Which of P, Q, G, T1 and T2 are needed: one C=N bond and one C–S σ bond of the anion [N-]=C=S with its C–S bond stretched to 2.30 Å

The anion CNS⁻ (SMILES [N-]=C=S), with its C–S bond stretched from 1.62 to 2.30 Å. Bond lengths in Å: N–C 1.16. We keep 6 electrons in 6 atom-centred combinations of RHF/def2-SVP orbitals, and freeze the other 24. They are 1 = sp(N→C), 2 = sp(C→N), 3 = sp(C→S), 4 = p(S→C), 5 = px(N), 6 = px(C).

H = Σ h_pq E_pq + ½ Σ (pq|rs)(E_pq E_rs − δ_qr E_ps), where E_pq = a_p†a_q + b_p†b_q, and a and b annihilate up and down electrons. Our bounds are for this finite model, defined by these rounded integrals, with h_pq = h_qp, (pq|rs) = (qp|rs) = (rs|pq) and all others zero. Repulsion integrals under 2 were replaced by their mean field. All energies are in millihartree.
h11 = −2896, h22 = −2691, h33 = −2525, h44 = −1230, h55 = −2393, h66 = −2460, h12 = −879, h13 = 68, h14 = −53, h23 = −53, h24 = −8, h34 = −163, h56 = −160
(11|11) = 1033, (11|22) = 628, (11|33) = 385, (11|44) = 185, (11|55) = 753, (11|66) = 460, (22|22) = 820, (22|33) = 547, (22|44) = 228, (22|55) = 473, (22|66) = 632, (33|33) = 699, (33|44) = 313, (33|55) = 310, (33|66) = 571, (44|44) = 501, (44|55) = 166, (44|66) = 249, (55|55) = 732, (55|66) = 378, (66|66) = 624
(12|12) = 19, (13|13) = 24, (15|15) = 100, (16|16) = 3, (23|23) = 23, (24|24) = 2, (25|25) = 7, (26|26) = 84, (34|34) = 8, (35|35) = 3, (36|36) = 81, (56|56) = 8
(11|12) = 21, (11|13) = −95, (11|14) = −2, (11|24) = 18, (11|56) = −4, (22|12) = 34, (22|13) = −18, (22|23) = −8, (22|24) = 26, (22|34) = −6, (22|56) = 2, (33|12) = −13, (33|13) = 53, (33|23) = −45, (33|24) = 6, (33|34) = 4, (33|56) = −20, (44|12) = −5, (44|13) = 23, (44|14) = −3, (44|23) = −21, (44|24) = −10, (44|34) = −4, (44|56) = −7, (55|12) = 2, (55|13) = −63, (55|14) = −2, (55|23) = 10, (55|24) = 10, (55|34) = 2, (55|56) = −11, (66|12) = 9, (66|13) = 12, (66|24) = 14, (66|56) = −7
(12|13) = −7, (12|23) = 2, (12|24) = 2, (12|56) = 8, (13|23) = −12, (13|24) = −2, (13|56) = −3, (15|16) = 7, (15|25) = 10, (15|26) = 30, (15|35) = −11, (15|36) = 11, (15|45) = −3, (15|46) = 2, (16|25) = 4, (16|26) = 6, (16|35) = −2, (16|36) = 7, (23|56) = 3, (24|34) = −2, (25|26) = 14, (25|36) = 6, (26|35) = −7, (26|36) = 48, (26|46) = 2, (35|36) = −11

We want the energy E of the lowest singlet to within 1.5. In which order should the standard conditions be added, and which make others redundant? The variational 2-RDM (two-electron reduced density matrix) lower bound, or bootstrap, is a semidefinite program. Its unknowns are the one- and two-body moments (expectation values), and it minimizes ⟨H⟩ under conditions that the true state meets. The moments that it finds, the minimizer, need not be those of any state. They can be taken real, and averaged over spin rotations and the changes of orbitals' signs that leave H unchanged. They obey the sum rules ⟨N⟩ = 6, ⟨E_pq N⟩ = 6⟨E_pq⟩ and ⟨S²⟩ = 0, with ⟨b_p†a_q S₊⟩ = 0 since S₊ = Σ a_p†b_p annihilates a singlet. The usual conditions are ⟨O†O⟩ ≥ 0 for every O that removes two electrons (the P condition), adds two (Q) or moves one (G), and each splits into a singlet and a triplet block by the spin of O. We start with Q alone. We leave aside doublet T2, which is by far the largest block. At each step we try several further conditions, and keep the cheapest that meets the target, or else the cheapest that gains at least three quarters as much as the best.

For orbital 1, say, α1 = a1†a1, β1 = b1†b1, α1′ = 1 − α1, n1 = E11, q1 = n1 − 1, S1 is its spin, and s1 projects on single occupation. A configuration lists the number of electrons in each orbital. The upper bound comes from a trial state, here the lowest singlet eigenvector, at −10223.423. Its main configurations, with their weights rounded down, are 111111 18.0%, 112011 14.8%, 201111 9.3%, 202011 8.5%, 112020 6.5%, 021111 5.9%. Numbers are computed in floating point unless they are called proved. Proved bounds are rounded outwards. Unproved energies and gains can be off by 1 in their last digit, as we round them so that they add up. Working uses the printed numbers, an expectation value given without working uses the unrounded moments, and a 0 may be a small number rounded.

Step 1. Q alone gives −12475.454, which leaves a gap of 2252.031. We show a few of the moments, rounded, in units of 10⁻³. We mostly pick ones that differ a lot from the trial state's, or that a test below depends on.
moment | meaning | trial state | minimizer
q1 | excess electrons in sp(N→C) | 102 | −591
s1 | sp(N→C) singly occupied | 533 | 1582
s4 | p(S→C) singly occupied | 515 | 2719
S1·S4 | spin correlation of sp(N→C) and p(S→C) | −2 | −1056
S2·S4 | spin correlation of sp(C→N) and p(S→C) | 0 | −978
E21 | an electron from sp(N→C) to sp(C→N) | 984 | 1483
E31 | an electron from sp(N→C) to sp(C→S) | 32 | 126
Against the trial state, the minimizer changes the terms of H that move no electrons by −1869.89. Among the others, it saves most on moving an electron from sp(N→C) to sp(C→N) (−719.19).

To find the numbered tests, we scan thousands of simple inequalities at the minimizer, and pick a few that it breaks, favouring short ones with a large estimated gain.

(1) This tests the amplitude for moving an electron from sp(N→C) to sp(C→N) with the P operators u = a1b1 and v = a1b2.
⟨u†u⟩ = ⟨α1β1⟩ = −587, which is already impossible
⟨v†v⟩ = ⟨α1β2⟩ = −493, which is already impossible
⟨u†v⟩ = ⟨b2†b1α1⟩ = 741
For O = u − v, ⟨O†O⟩ = −587 + (−493) − 2(741) = −2562, which is impossible. The trial state gives 4.4.

(2) Let T = S1 + S2 + S4, the spin of sp(N→C), sp(C→N) and p(S→C), and X = s1 + s2 + s4 − 2. If all are singly occupied, X = 1 and a spin is left over, so T² ≥ ¾. Otherwise X ≤ 0. So T² ≥ ¾X.
⟨T² − ¾X⟩ = ⟨3/2 + 2 S1·S2 + 2 S1·S4 + 2 S2·S4⟩ = 1500 + 2(−1) + 2(−1056) + 2(−978) = −2570, which is impossible. The trial state gives 701.

Erdahl's T1 condition is ⟨O†O + OO†⟩ ≥ 0 for any sum O of products of three annihilators. The three-body terms cancel. T2 is like T1, but for products of a creator followed by two annihilators. Doublet or quartet limits O to that spin.
A condition's cost is its number of Lagrange multipliers: one for an equation or inequality, and r(r + 1)/2 for each spin block with r rows, which makes 2034 for P, Q and G. Its least eigenvalue is that of its matrix at the current minimizer, in the moments' units, with a row for each distinct product of operators. Its gain is the rise in the bound when we add it and solve again.
condition | cost | least eigenvalue | gain
singlet P | 231 | −1992 | 1885.153
triplet P | 120 | −500 | 1359.008
singlet G | 666 | −5982 | 2230.723
triplet G | 666 | −2992 | 2054.104
doublet T1 | 2485 | −1995 | 2000.280
quartet T1 | 210 | −500 | 1329.347
quartet T2 | 4095 | −2992 | 1979.425
We keep singlet P, and the gap falls to 366.878.

Step 2.
moment | meaning | trial state | minimizer
q1q5 | excess electrons in sp(N→C) times excess electrons in px(N) | −40 | −703
q3q5 | excess electrons in sp(C→S) times excess electrons in px(N) | 74 | 1687
S4·S6 | spin correlation of p(S→C) and px(C) | −29 | −416
E32 | an electron from sp(C→N) to sp(C→S) | 13 | 52
E31q5 | an electron from sp(N→C) to sp(C→S), times excess electrons in px(N) | 18 | 446

(3) This tests the amplitude for moving an electron from sp(N→C) to sp(C→N) with the T1 operators u = a1a5b5, v = a2a5b5 and w = a3a5b5, writing (u,v) for ⟨u†v + vu†⟩.
(u,u) = ⟨α1α5β5 + α1′α5′β5′⟩ = ⟨1 − α1 − α5 − β5 + α1α5 + α1β5 + α5β5⟩ = 1000 − 531 − 481 − 481 + 49 + 111 + 45 = −288, which is already impossible
(v,v) = ⟨α2α5β5 + α2′α5′β5′⟩ = ⟨1 − α2 − α5 − β5 + α2α5 + α2β5 + α5β5⟩ = 1000 − 463 − 481 − 481 + 140 + 232 + 45 = −8, which is already impossible
(w,w) = ⟨α3α5β5 + α3′α5′β5′⟩ = ⟨1 − α3 − α5 − β5 + α3α5 + α3β5 + α5β5⟩ = 1000 − 570 − 481 − 481 + 717 + 677 + 45 = 907
(u,v) = ⟨−a2†a1 + a2†a1α5 + a2†a1β5⟩ = −480 + 397 + 315 = 232
(u,w) = ⟨−a3†a1 + a3†a1α5 + a3†a1β5⟩ = −37 + 158 + 102 = 223
(v,w) = ⟨−a3†a2 + a3†a2α5 + a3†a2β5⟩ = −26 + (−187) + (−94) = −307
For O = 2u − v − w, (O,O) = 4(−288) + (−8) + 907 − 4(232) − 4(223) + 2(−307) = −2687, which is impossible. The trial state gives 778.

(4) This tests a diagonal element of T2 on sp(C→S) and px(N), with u = b3†a5b5.
(u,u) = ⟨β3′α5β5 + β3α5′β5′⟩ = ⟨β3 − β3α5 − β3β5 + α5β5⟩ = 570 − 677 − 717 + 45 = −779, which is impossible. The trial state gives 144.

condition | cost | least eigenvalue | gain
triplet P | 120 | −384 | 213.166
singlet G | 666 | −1074 | 353.369
triplet G | 666 | −279 | 210.617
doublet T1 | 2485 | −583 | 340.475
quartet T1 | 210 | −377 | 244.166
quartet T2 | 4095 | −598 | 340.492
We keep singlet G, and the gap falls to 13.509.

Step 3.
moment | meaning | trial state | minimizer
S3·S4 | spin correlation of sp(C→S) and p(S→C) | −381 | −405
S3·S6 | spin correlation of sp(C→S) and px(C) | 26 | 58
S4·S5 | spin correlation of p(S→C) and px(N) | 26 | 55
E63² | a pair from sp(C→S) to px(C) | −20 | −34
E64E35 | electrons from p(S→C) to px(C) and from px(N) to sp(C→S) | −411 | −520

(5) This tests the amplitude for moving two electrons from p(S→C) and px(N) to sp(C→S) and px(C) with the T2 operators u = b3†a3a4 and v = b5†a3a6.
(u,u) = ⟨α3β3′α4 + α3′β3α4′⟩ = ⟨β3 − α3β3 + α3α4 − β3α4⟩ = 700 − 433 + 0 − 271 = −4, which is already impossible
(v,v) = ⟨α3β5′α6 + α3′β5α6′⟩ = ⟨β5 − α3β5 + α3α6 − β5α6⟩ = 561 − 416 + 320 − 328 = 137
(u,v) = ⟨−a6†b3†b5a4⟩ = 37
For O = 5u − v, (O,O) = 25(−4) + 137 − 10(37) = −333, which is impossible. The trial state gives 108.

(6) This tests the amplitude for moving an electron from sp(C→S) to p(S→C) with the G operators u = b3†a4, v = b4†a4 and w = b6†a5.
⟨u†u⟩ = ⟨β3′α4⟩ = ⟨α4 − β3α4⟩ = 301 − 271 = 30
⟨v†v⟩ = ⟨α4β4′⟩ = ⟨α4 − α4β4⟩ = 301 − 31 = 270
⟨w†w⟩ = ⟨α5β6′⟩ = ⟨α5 − α5β6⟩ = 561 − 328 = 233
⟨u†v⟩ = ⟨−b4†b3α4⟩ = −91
⟨u†w⟩ = ⟨−a4†b6†b3a5⟩ = −43
⟨v†w⟩ = ⟨−a4†b6†b4a5⟩ = −4
For O = 8u + 3v + w, ⟨O†O⟩ = 64(30) + 9(270) + 233 + 48(−91) + 16(−43) + 6(−4) = −497, which is impossible. The trial state gives 119.

condition | cost | least eigenvalue | gain
triplet P | 120 | −1.2 | 0.682
triplet G | 666 | −31 | 5.918
doublet T1 | 2485 | −28 | 11.464
quartet T1 | 210 | −2.7 | 1.722
quartet T2 | 4095 | −31 | 12.128
The last addition has cut the gain of triplet P from 213.166 to 0.682. We keep quartet T2, and the gap falls to 1.381.

That meets the target. Have later blocks made earlier ones redundant? We try without each, as long as one of P, Q and G stays whole to keep the moments bounded.
without | cost saved | gap
singlet P | 231 | 3.234
singlet G | 666 | 26.386
quartet T2 | 4095 | 13.509
The target needs each of these.

T2′ extends T2 by letting each of its two squares add its own single annihilators, on any of the same orbitals, to O.
We are left with singlet Q, triplet Q, singlet P, singlet G and quartet T2, which cost 5343 and leave 1.381. For comparison, P, Q and G leave 7.491, and all nine blocks leave 1.041. Adding all of T2′ to those, at a cost of 30201, would leave 0.124.

For the conditions that we kept, the Lagrange multipliers write H as a constant plus terms with nonnegative expectation values (a sum-of-squares certificate, too long to print). Rounding them and the trial state, checking in exact arithmetic and rounding the result outwards proves −10224.804 ≤ E ≤ −10223.422.
Evaluating the certificate in the trial state shows where the remaining gap is, rounded so as to add up: 0.115 in singlet Q, 0.089 in singlet P, 0.360 in singlet G and 0.817 in quartet T2. The other condition has under 0.001.